Bounding an observable with 2-RDM conditions: 9 electrons in 7 orbitals of NC···F···CH=CH₂ with F 2.02 Å from C2 and 1.56 Å from C4

The reacting complex NC···F···CH=CH₂, with F 2.02 Å from C2 and 1.56 Å from C4, in a straight line. It lies in the xy plane. Bond lengths in Å: C2–N 1.14. We keep 9 electrons in 7 localized ROHF/6-31G orbitals of the doublet, and freeze the other 28. Filled in the mean field: 1 = sp(N), 2 = pz(F), 3 = π(C2–N), 4 = πz(C2–N). Half filled: 5 = sp(C2). Empty: 6 = π*(C2–N), 7 = πz*(C2–N).

H = Σ h_pq E_pq + ½ Σ (pq|rs)(E_pq E_rs − δ_qr E_ps), where E_pq = a_p†a_q + b_p†b_q, and a and b annihilate up and down electrons. Our bounds are for this finite model, defined by these rounded integrals, with h_pq = h_qp, (pq|rs) = (qp|rs) = (rs|pq) and all others zero. All energies are in millihartree.
h11 = −3833, h22 = −2950, h33 = −3690, h44 = −3692, h55 = −3428, h66 = −3373, h77 = −3373, h15 = −10, h24 = 2, h27 = −20, h36 = 225, h47 = 223
(11|11) = 747, (11|22) = 152, (11|33) = 490, (11|44) = 490, (11|55) = 307, (11|66) = 498, (11|77) = 498, (22|22) = 888, (22|33) = 197, (22|44) = 198, (22|55) = 316, (22|66) = 215, (22|77) = 216, (33|33) = 526, (33|44) = 484, (33|55) = 426, (33|66) = 529, (33|77) = 490, (44|44) = 526, (44|55) = 426, (44|66) = 490, (44|77) = 529, (55|55) = 631, (55|66) = 475, (55|77) = 475, (66|66) = 556, (66|77) = 513, (77|77) = 556
(13|13) = 48, (14|14) = 48, (15|15) = 22, (16|16) = 61, (17|17) = 61, (25|25) = 4, (27|27) = 2, (34|34) = 21, (35|35) = 27, (36|36) = 160, (37|37) = 16, (45|45) = 27, (46|46) = 16, (47|47) = 160, (56|56) = 48, (57|57) = 48, (67|67) = 22
(11|15) = 75, (11|24) = −6, (11|27) = 10, (11|36) = −171, (11|47) = −171, (22|15) = −25, (22|24) = −1, (22|27) = −34, (22|36) = 42, (22|47) = 43, (33|15) = 7, (33|24) = −2, (33|27) = 8, (33|36) = −41, (33|47) = −36, (44|15) = 7, (44|24) = −3, (44|27) = 10, (44|36) = −36, (44|47) = −41, (55|15) = −50, (55|24) = 4, (55|27) = 5, (55|36) = 110, (55|47) = 110, (66|15) = 1, (66|24) = −2, (66|27) = 9, (66|36) = −20, (66|47) = −19, (77|15) = 1, (77|24) = −2, (77|27) = 10, (77|36) = −19, (77|47) = −20
(12|14) = −2, (12|17) = 2, (12|57) = −1, (13|16) = −48, (13|35) = −3, (13|56) = −6, (14|17) = −48, (14|45) = −3, (14|57) = −6, (15|24) = −2, (15|27) = 1, (15|36) = −44, (15|47) = −44, (16|35) = −12, (16|56) = −14, (17|25) = −1, (17|45) = −12, (17|57) = −14, (24|36) = 4, (24|47) = 5, (25|45) = 1, (25|57) = 2, (26|34) = 1, (26|67) = 1, (27|36) = −2, (27|47) = −2, (34|37) = −2, (34|46) = −2, (34|67) = 19, (35|56) = 32, (36|47) = 129, (37|46) = 16, (45|57) = 32

We want two-sided bounds on A = q5n6, a charge correlation of sp(C2) and π*(C2–N), in the lowest doublet. Which conditions matter for it? The variational 2-RDM (two-electron reduced density matrix) lower bound, or bootstrap, is a semidefinite program. Its unknowns are the one- and two-body moments (expectation values), and it minimizes ⟨H⟩ under conditions that the true state meets. The moments that it finds, the minimizer, need not be those of any state. They can be taken real, and averaged over spin rotations and the changes of orbitals' signs that leave H unchanged. For an open shell, averaging over rotations makes the program smaller but the bound weaker. We start with the sum rules ⟨N⟩ = 9, ⟨E_pq N⟩ = 9⟨E_pq⟩ and ⟨S²⟩ = ¾, and with ⟨O†O⟩ ≥ 0 for every O that removes two electrons (the P condition), adds two (Q) or moves one (G). To bound A, we minimize ⟨A⟩ or ⟨−A⟩ instead, with the ceiling ⟨H⟩ ≤ −18491.53, which is just above the energy of CI in the configurations 2222100, 2211111, 2220102, 2202120, 2212110, 2221101, 1222200, 1221201, 1212210, 2200122, 0222120 and 0222102. We build several such CI states with the help of the exact eigenvector, and pick one with a small error. At each step we try further conditions, going on to larger ones, up to a limit, if none gains much. We shortlist them by their results, and from that list keep the cheapest that narrows the range at least nine tenths as much as the best. Tables also give the gain in the energy bound.

For orbital 1, say, n1 = E11, m1 = 2 − n1, q1 = n1 − 1, S1 is its spin, and z1, s1 and d1 project on zero, single and double occupation. A configuration lists the number of electrons in each orbital. We compare with a trial state, here the lowest doublet eigenvector, at −18495.516. Its main configurations, with their weights rounded down, are 2222100 89.6%, 2211111 2.2%, 2220102 1.8%, 2202120 1.8%, 2212110 1.3%, 2221101 1.3%. Numbers are computed in floating point unless they are called proved. Proved bounds are rounded outwards. Unproved energies and gains can be off by 1 in their last digit, as we round them so that they add up. Working uses the printed numbers, an expectation value given without working uses the unrounded moments, and a 0 may be a small number rounded.

The trial state has ⟨A⟩ = 0.0032. Adding λA to H, made Hermitian, would change its energy by λ⟨A⟩ − ½χλ² to second order, with χ = 0.0143 per hartree. So actual states with a small extra energy g can shift ⟨A⟩ by about √(2χg). P, Q and G bound the energy by −18512.850, which is g = 21.320 below the ceiling, and that suggests a range of ±0.0247. Diagonalizing H + λA for all λ shows that actual doublet states within that g shift it by −0.0642 and +0.0551 at most.

Step 1. The range is −0.1490 to 0.1411, a width of 0.2901. We always look at the end that is further from the trial state's value. Here that is the lower end, the minimizer of ⟨A⟩. We show a few of the moments, rounded, in units of 10⁻³. We mostly pick ones that differ a lot from the trial state's, or that A or a test below depends on.
moment | meaning | trial state | minimizer
d7 | πz*(C2–N) doubly occupied | 23 | 52
q5 | excess electrons in sp(C2) | 11 | 60
s5 | sp(C2) singly occupied | 987 | 873
n6n7 | electrons in π*(C2–N) times electrons in πz*(C2–N) | 33 | 139
q5n6 | excess electrons in sp(C2) times electrons in π*(C2–N) | 3 | −149
S3·S7 | spin correlation of π(C2–N) and πz*(C2–N) | 5 | 21
E63E74 | electrons from π(C2–N) to π*(C2–N) and from πz(C2–N) to πz*(C2–N) | −273 | −393
Against the trial state, the minimizer changes the terms of H that move no electrons by +69.04. Among the others, it saves most on moving two electrons from π(C2–N) and πz(C2–N) to π*(C2–N) and πz*(C2–N) (−28.96), then a pair from π(C2–N) to π*(C2–N) (−10.43), then an electron from πz(C2–N) to πz*(C2–N) (−9.10).

To find the numbered tests, we scan thousands of simple inequalities at the minimizer, and pick a few that it breaks, favouring short ones with a large estimated gain.

(1) An odd number of electrons in pz(F) and π*(C2–N) leaves a net spin. With Y = m2 + 2 q5 + n6 − 1 and T = S2 + S6, Y + 2Tz is odd, so its square is at least 1, and averaging over rotations gives 3Y² + 4T² ≥ 3.
⟨Y²⟩ = ⟨5 − m2 − 4 q5 − n6 + 2 z2 − 4 s5 + 2 d6 + 4 m2q5 + 2 m2n6 + 4 q5n6⟩ = 5000 − 0 − 4(60) − 170 + 2(0) − 4(873) + 2(81) + 4(0) + 2(0) + 4(−149) = 664
⟨T²⟩ = ⟨¾ s2 + ¾ s6 + 2 S2·S6⟩ = ¾(0) + ¾(7) + 2(0) = 5.25
⟨3Y² + 4T² − 3⟩ = 3(664) + 4(5.25) − 3000 = −987, which is impossible. The trial state gives 58.

(2) X = m4 + q5 + n6 − n7 takes integer values, so X² ≥ X.
⟨X⟩ = ⟨m4 + q5 + n6 − n7⟩ = 150 + 60 + 170 − 120 = 260
⟨X²⟩ = ⟨1 + m4 + n6 + n7 + 2 z4 − s5 + 2 d6 + 2 d7 + 2 m4q5 + 2 m4n6 − 2 m4n7 + 2 q5n6 − 2 q5n7 − 2 n6n7⟩ = 1000 + 150 + 170 + 120 + 2(28) − 873 + 2(81) + 2(52) + 2(17) + 2(59) − 2(195) + 2(−149) − 2(−15) − 2(139) = 105
⟨½X(X − 1)⟩ = ½(105) − ½(260) = −77.5, which is impossible. The trial state gives 36.

(3) W = S4·S7 − S3·S7 vanishes unless πz*(C2–N) has an unpaired electron. If only orbital 4 has one too, W ≥ −¾, and if only 3 has, W ≥ −¼. If both have, W is 0 in the quartet and ±½√3 in the doublets. So, rounding down, W ≥ −⅞ s7.
⟨⅞ s7 + S4·S7 − S3·S7⟩ = ⅞(16) + (−24) − 21 = −31, which is impossible. The trial state gives 17.2.

Erdahl's T1 condition is ⟨O†O + OO†⟩ ≥ 0 for any sum O of products of three annihilators. The three-body terms cancel. T2 is like T1, but for products of a creator followed by two annihilators. Braces limit O to some orbitals. Doublet or quartet limits O to that spin. We can ask that a few orbitals have a positive reduced density matrix, with only the electron numbers and spins that the other orbitals can complete. Its higher moments are new unknowns, shared with any other condition on those orbitals. The Brillouin conditions are ⟨[H, E_pq]⟩ = 0, which holds in any eigenstate.
A condition's cost is its number of Lagrange multipliers: one for an equation or inequality, and r(r + 1)/2 for each spin block with r rows, which makes 3724 for P, Q and G.
To search for good orbitals for a type of condition, we estimate the gains of many choices for the end that we look at, solve with up to three of the most promising, and list the best for that end. Other candidates may just take the orbitals of a numbered test. In all we solve with 16 conditions, and list 8.
condition | cost | energy gain | least ⟨A⟩ | greatest ⟨A⟩ | width
(3) alone | 1 | 0.253 | −0.1433 | 0.1370 | 0.2803
(2) alone | 1 | 0.000 | −0.1336 | 0.1411 | 0.2747
Brillouin conditions | 21 | 0.000 | −0.1490 | 0.1407 | 0.2897
doublet T1 on {3,5,6} | 36 | 2.677 | −0.1155 | 0.1405 | 0.2560
T2 on {3,7} | 39 | 0.073 | −0.1464 | 0.1393 | 0.2857
quartet T2 on {4,6,7} | 45 | 0.805 | −0.1371 | 0.1362 | 0.2733
density matrix of {3,5,6} | 104 | 3.155 | −0.0939 | 0.1154 | 0.2093
(1) for every choice of orbitals | 210 | 0.962 | −0.1336 | 0.1401 | 0.2737
The Brillouin conditions close 0% of the energy gap, and under 1% of the range. We keep the density matrix of {3,5,6}.

Step 2. We look at the upper end, the minimizer of ⟨−A⟩.
moment | meaning | trial state | minimizer
d7 | πz*(C2–N) doubly occupied | 23 | 43
s5 | sp(C2) singly occupied | 987 | 914
q5n6 | excess electrons in sp(C2) times electrons in π*(C2–N) | 3 | 115
S4·S6 | spin correlation of πz(C2–N) and π*(C2–N) | 5 | 26
E63E74 | electrons from π(C2–N) to π*(C2–N) and from πz(C2–N) to πz*(C2–N) | −273 | −425

(4) The spin of πz*(C2–N) can't pair fully with πz(C2–N) and π*(C2–N) at once. They have spin j ≤ 1, and its product with a spin ½ is at least −(j + 1)/2. So S7·(S4 + S6) ≥ −s7.
⟨s7 + S4·S7 + S6·S7⟩ = 27 + (−32) + (−16) = −21, which is impossible. The trial state gives 18.6.

(5) The spin of πz(C2–N) can couple to π*(C2–N) only while that holds one electron, and S4·S6 is −¾ in a singlet and ¼ in a triplet. So S4·S6 ≤ ¼ s6.
⟨¼ s6 − S4·S6⟩ = ¼(38) − 26 = −16.5, which is impossible. The trial state gives 4.6.

T2′ extends T2 by letting each of its two squares add its own single annihilators, on any of the same orbitals, to O. Three sets in braces give the orbitals for each of O's three factors.
We solve with 19 conditions, and list 10. From a long list like this one we also drop some at random, but never the best of all for that end.
condition | cost | energy gain | least ⟨A⟩ | greatest ⟨A⟩ | width
(5) alone | 1 | 0.004 | −0.0918 | 0.1113 | 0.2031
density matrix of {4,6} | 15 | 0.004 | −0.0918 | 0.1113 | 0.2031
Brillouin conditions | 21 | 0.005 | −0.0935 | 0.1149 | 0.2084
quartet T2 on {3,7}†{3,6,7}{4,6,7} | 78 | 0.884 | −0.0916 | 0.1076 | 0.1992
T2′ on {4,6} | 81 | 0.000 | −0.0922 | 0.1117 | 0.2039
(4) for every choice of orbitals | 105 | 0.692 | −0.0930 | 0.1115 | 0.2045
density matrices of {3,4,6}, {3,4,7}, {4,5,7} and {4,6,7} | 416 | 4.959 | −0.0671 | 0.0910 | 0.1581
T2′ on {4,5,7} | 606 | 3.619 | −0.0796 | 0.1033 | 0.1829
T2 on {3,6,7}†{4,7}{5,6,7} | 681 | 2.965 | −0.0816 | 0.0984 | 0.1800
T1 on {1,4,5,6,7} | 875 | 5.035 | −0.0712 | 0.0918 | 0.1630
We keep the density matrices of {3,4,6}, {3,4,7}, {4,5,7} and {4,6,7}.

Step 3. We look at the upper end, the minimizer of ⟨−A⟩. The unit is now 10⁻⁴.
moment | meaning | trial state | minimizer
q5 | excess electrons in sp(C2) | 111 | 709
s5 | sp(C2) singly occupied | 9873 | 9238
m3n6 | holes in π(C2–N) times electrons in π*(C2–N) | 1217 | 2016
q5n6 | excess electrons in sp(C2) times electrons in π*(C2–N) | 32 | 910
E63E74 | electrons from π(C2–N) to π*(C2–N) and from πz(C2–N) to πz*(C2–N) | −2728 | −3730

(6) This tests the amplitude for moving a pair from π*(C2–N) to πz*(C2–N) with the T2 operators u = E73a6, v = E63a7 and w = E67a3, writing (u,v) for ⟨u†v + vu†⟩.
(u,u) = ⟨n6 − ½ m3n6 + ½ m3n7 − ½ n6n7 − 2 S3·S7⟩ = 1325 − ½(2016) + ½(564) − ½(779) − 2(116) = −22.5, which is already impossible
(v,v) = ⟨n7 + ½ m3n6 − ½ m3n7 − ½ n6n7 − 2 S3·S6⟩ = 1091 + ½(2016) − ½(564) − ½(779) − 2(−185) = 1797.5
(w,w) = ⟨n7 + ½ m3n6 − ½ m3n7 − ½ n6n7 − 2 S6·S7⟩ = 1091 + ½(2016) − ½(564) − ½(779) − 2(−148) = 1723.5
(u,v) = ⟨−½ E76²⟩ = −½(319) = −159.5
(u,w) = ⟨−½ E76²⟩ = −½(319) = −159.5
(v,w) = ⟨−½ n7 − ¼ m3n6 + ¼ m3n7 + ¼ n6n7 + S3·S6 − S3·S7 + S6·S7⟩ = −½(1091) − ¼(2016) + ¼(564) + ¼(779) + (−185) − 116 + (−148) ≈ −1163
For O = 4u + v + w, (O,O) = 16(−22.5) + 1797.5 + 1723.5 + 8(−159.5) + 8(−159.5) + 2(−1163) = −1717, which is impossible. The trial state gives 2325.

We solve with 26 conditions, and list 10.
condition | cost | energy gain | least ⟨A⟩ | greatest ⟨A⟩ | width
(6) alone | 1 | 0.000 | −0.0671 | 0.0903 | 0.1574
Brillouin conditions | 21 | 0.018 | −0.0667 | 0.0907 | 0.1574
T2 on {6,7}†{3}{6,7} | 46 | 0.000 | −0.0671 | 0.0903 | 0.1574
T1 on {1,3,5,6} | 220 | 0.551 | −0.0642 | 0.0845 | 0.1487
T2 on {6,7}†{3,6}{3,4,7} | 308 | 0.000 | −0.0667 | 0.0899 | 0.1566
density matrices of {1,3,6}, {1,5,6}, {1,5,7} and {3,6,7} | 416 | 0.909 | −0.0628 | 0.0767 | 0.1395
T1 on {1,3,4,6,7} | 875 | 0.990 | −0.0653 | 0.0824 | 0.1477
T2 on {1,3,5,6}†{1,6}{1,3,5,6} | 1386 | 0.644 | −0.0652 | 0.0830 | 0.1482
T1 on {1,3,4,5,6,7} | 2695 | 3.058 | −0.0520 | 0.0694 | 0.1214
T2′ on {1,3,5,6} | 2928 | 1.249 | −0.0622 | 0.0782 | 0.1404
We keep T1 on {1,3,4,5,6,7}.

Step 4. We look at the upper end, the minimizer of ⟨−A⟩.
moment | meaning | trial state | minimizer
q5 | excess electrons in sp(C2) | 111 | 731
s5 | sp(C2) singly occupied | 9873 | 9239
m1q5 | holes in sp(N) times excess electrons in sp(C2) | 111 | 543
q5n6 | excess electrons in sp(C2) times electrons in π*(C2–N) | 32 | 694
E63E74 | electrons from π(C2–N) to π*(C2–N) and from πz(C2–N) to πz*(C2–N) | −2728 | −3342

(7) An odd number of electrons in sp(N), πz(C2–N), sp(C2) and πz*(C2–N) leaves a net spin. With Y = m1 + m4 − q5 − n7 and T = S1 + S4 + S5 + S7, Y + 2Tz is odd, so 3Y² + 4T² ≥ 3.
⟨Y²⟩ = ⟨1 + m1 + m4 + n7 + 2 z1 + 2 z4 − s5 + 2 d7 + 2 m1m4 − 2 m1q5 − 2 m1n7 − 2 m4q5 − 2 m4n7 + 2 q5n7⟩ = 202
⟨T²⟩ = ⟨¾ s1 + ¾ s4 + ¾ s5 + ¾ s7 + 2 S1·S4 + 2 S1·S5 + 2 S1·S7 + 2 S4·S5 + 2 S4·S7 + 2 S5·S7⟩ = 7285
⟨3Y² + 4T² − 3⟩ = 3(202) + 4(7285) − 30000 = −254, which is impossible. The trial state gives 601.

The stability condition is ⟨[O†, [H, O]]⟩ ≥ 0 for every combination O of the E_pq, which keeps N and S and so can't lower the energy.
We solve with 26 conditions, and list 10.
condition | cost | energy gain | least ⟨A⟩ | greatest ⟨A⟩ | width
Brillouin conditions | 21 | 0.001 | −0.0520 | 0.0691 | 0.1211
doublet T1 on {3,6,7}{4,6,7}{2,3,4,7} | 595 | 0.000 | −0.0520 | 0.0694 | 0.1214
density matrix of {1,3,5,6} | 847 | 0.793 | −0.0423 | 0.0613 | 0.1036
density matrix of {1,4,5,7} | 847 | 0.796 | −0.0462 | 0.0652 | 0.1114
T1 on {2,3,4,6,7} | 875 | 0.000 | −0.0520 | 0.0694 | 0.1214
stability condition | 1225 | 0.000 | −0.0520 | 0.0694 | 0.1214
T1 on {4,6,7}{1,3,4,6}{1,2,3,6,7} | 1901 | 0.000 | −0.0520 | 0.0694 | 0.1214
T2′ on {1,3,5,6} | 2928 | 0.189 | −0.0498 | 0.0672 | 0.1170
quartet T2 on {1,3,4,5,6,7} | 4095 | 0.470 | −0.0487 | 0.0687 | 0.1174
T2 on {1,3,4,5,6,7}†{3,5,6}{1,3,4,6,7} | 14874 | 0.854 | −0.0448 | 0.0596 | 0.1044
We keep the density matrix of {1,3,5,6}.

Step 5. We look at the upper end, the minimizer of ⟨−A⟩.
moment | meaning | trial state | minimizer
q5 | excess electrons in sp(C2) | 111 | 628
s5 | sp(C2) singly occupied | 9873 | 9343
q5n6 | excess electrons in sp(C2) times electrons in π*(C2–N) | 32 | 613
E63 | an electron from π(C2–N) to π*(C2–N) | 10 | −219
E63E74 | electrons from π(C2–N) to π*(C2–N) and from πz(C2–N) to πz*(C2–N) | −2728 | −3289

A triangle inequality says that the probabilities of an occupation pattern on three spin orbitals and of its opposite have a nonnegative sum.
We solve with 17 conditions, and list 10.
condition | cost | energy gain | least ⟨A⟩ | greatest ⟨A⟩ | width
Brillouin conditions | 21 | 0.000 | −0.0422 | 0.0611 | 0.1033
all triangle inequalities | 728 | 0.000 | −0.0423 | 0.0613 | 0.1036
density matrix of {3,4,6,7} | 847 | 0.668 | −0.0354 | 0.0524 | 0.0878
T1 on {2,3,4,6,7} | 875 | 0.000 | −0.0423 | 0.0613 | 0.1036
quartet T2 on {1,3,4,5,6,7}†{3,5,6,7}{4,5,6,7} | 1830 | 0.000 | −0.0419 | 0.0608 | 0.1027
T2 on {3,4,6,7} | 2380 | 0.007 | −0.0406 | 0.0609 | 0.1015
T1 on {2,3,4,5,6,7} | 2695 | 0.000 | −0.0423 | 0.0613 | 0.1036
T2′ on {3,4,6,7} | 2928 | 0.095 | −0.0400 | 0.0600 | 0.1000
quartet T2 on {1,3,4,5,6,7} | 4095 | 0.180 | −0.0410 | 0.0600 | 0.1010
all of T1 | 6958 | 0.009 | −0.0422 | 0.0612 | 0.1034
We keep the density matrix of {3,4,6,7}.

In one more step we solve with 14 conditions, but the one that we would keep narrows the range by only 2%. We stop without it.

For comparison, we add whole conditions to P, Q and G in place of ours.
condition | cost | energy gap | width | width with the Brillouin conditions too
all of T1 | 6958 | 6.464 | 0.1440 | 0.1437
all of T2′ | 74781 | 1.611 | 0.0603 | 0.0602

For the member of the multiplet with Sz = S, which S₊ annihilates, instead of the average over rotations, P, Q and G alone would cost 10675 and leave an energy gap of 8.077.

For the conditions that we kept, the Lagrange multipliers write A and −A as constants plus terms with nonnegative expectation values (sum-of-squares certificates, too long to print). Rounding them and the trial state, checking in exact arithmetic and rounding the result outwards proves −0.0354 ≤ ⟨A⟩ ≤ 0.0524.